Rydberg blockade on a 16-site fragment of the body-centred cubic lattice, at detuning Δ = 0.5

Among 16 atoms, the blockaded pairs are 1–3, 1–4, 2–5, 2–6, 3–7, 3–8, 3–9, 4–7, 4–9, 5–8, 5–10, 6–8, 6–9, 6–10, 7–11, 7–12, 8–11, 8–13, 8–14, 9–11, 9–12, 9–14, 10–13, 10–14, 11–15, 12–15, 13–16, 14–16. No such pair may be doubly excited. In units of half the Rabi frequency, H = −Σ σˣᵢ − Δk on the allowed configurations, where k counts excited atoms and Δ = 0.5. Bound the lowest energy E₀.

Bounds, including those on Hψ/ψ, ⟨k⟩ and the cliques' levels, are rounded outwards (lower ones down, upper ones up). Widths come from the printed bounds.

Keeping the blockade only inside the cliques {1,3}, {2,6}, {4,7}, {5,10}, {8,13}, {9,12}, {11,15}, {14,16} enlarges the space, which can only lower the energy. Each clique is then a superatom whose drive grows as √size, with lowest level −(0.5 + √(0.25 + 4×2))/2 > −1.687, so E₀ ≥ −8×1.687 = −13.496.

Off-diagonal elements are ≤ 0, so E₀ ≥ min Hψ/ψ for any ψ > 0 (Barta). The N(k) configurations with k excitations leave at most F(k) atoms free to be excited. Take ψ = 0.84ᵏ. Then Hψ/ψ (last column) is lowest for an excited set that leaves the most free:
k | N | such a set | its free atoms | F | −k/0.84 − 0.5k − 0.84F ≥
0 | 1 | {} | {1…16} | 16 | −13.44
1 | 16 | {1} | {2,5…16} | 13 | −12.62
2 | 92 | {1,2} | {7…16} | 10 | −11.79
3 | 250 | {1,7,15} | {2,5,6,8,9,10,13,14,16} | 9 | −12.64
4 | 354 | {3,4,11,12} | {2,5,6,10,13,14,16} | 7 | −12.65
5 | 268 | {1,2,7,9,15} | {8,10,13,16} | 4 | −11.82
6 | 108 | {3,4,5,6,11,12} | {13,14,16} | 3 | −12.67
7 | 22 | {1,2,7,8,9,10,15} | {16} | 1 | −12.68
8 | 2 | {1,2,7,8,9,10,15,16} | {} | 0 | −13.53
So this ψ gives E₀ ≥ −13.53. From above, ψ = 0.9ᵏ weights the rows by N×0.81ᵏ ≈ 1, 13.0, 60.4, 133, 152, 93.4, 30.5, 5.03, 0.371. The unrounded weights give ⟨k⟩ ≥ 3.7434, so E₀ ≤ −(0.5 + 2/0.9)⟨k⟩ ≤ −10.19.

Now let ψ be any function of k. Barta gives E₀ ≥ −12.37 if every ratio r(k) = ψ(k+1)/ψ(k) has F(k)r(k) ≤ 12.37 − 0.5k − k/r(k−1). Rounding each down:
  r(0) = 12.37/16 → 0.773
  r(1) = (12.37 − 0.5 − 1/0.773)/13 → 0.813
  r(2) = (12.37 − 1 − 2/0.813)/10 → 0.89
  r(3) = (12.37 − 1.5 − 3/0.89)/9 → 0.833
  r(4) = (12.37 − 2 − 4/0.833)/7 → 0.795
  r(5) = (12.37 − 2.5 − 5/0.795)/4 → 0.895
  r(6) = (12.37 − 3 − 6/0.895)/3 → 0.888
  r(7) = (12.37 − 3.5 − 7/0.888)/1 → 0.987
and finally 12.37 − 4 − 8/0.987 ≈ 0.26 ≥ 0. This is a tridiagonal eigenproblem with squared off-diagonals (k+1)F(k) = 16, 26, 30, 36, 35, 24, 21, 8. Rayleigh's upper bound replaces F(k) by its mean (k+1)N(k+1)/N(k), giving 16, 2²×92/16 ≈ 23.0, 3²×250/92 ≈ 24.5, 4²×354/250 ≈ 22.7, 5²×268/354 ≈ 18.9, 6²×108/268 ≈ 14.5, 7²×22/108 ≈ 9.98, 8²×2/22 ≈ 5.82.

Barta's and Rayleigh's bounds, each optimized separately, with parameters counted after symmetry and widths relative to the 6.6288 that driving provably gains below −4:
  ψ(k), from the two tridiagonal eigenvalues (8 parameters): [−12.3660, −10.2536], 32%
  a factor per excited atom (5 parameters): [−13.4892, −10.5850], 44%
  × a function of k (12 parameters): [−12.3501, −10.5903], 27%
  × a factor per free atom (17 parameters): [−11.0261, −10.6178], 6.2%
  × second-neighbour pair factors (28 parameters, 0.1 s): [−10.9359, −10.6197], 4.8%
  eigenvector (all 1113 configurations): [−10.6289, −10.6288]

Elsewhere ψ(k) gives [−3.46, −3.28] at Δ = −4, [−10.38, −8.61] at Δ = 0, [−20.33, −18.57] at Δ = 2 and [−160.41, −160.29] at Δ = 20. For large Δ the ends approach −8Δ − 8/Δ and −8Δ − 5.82/Δ.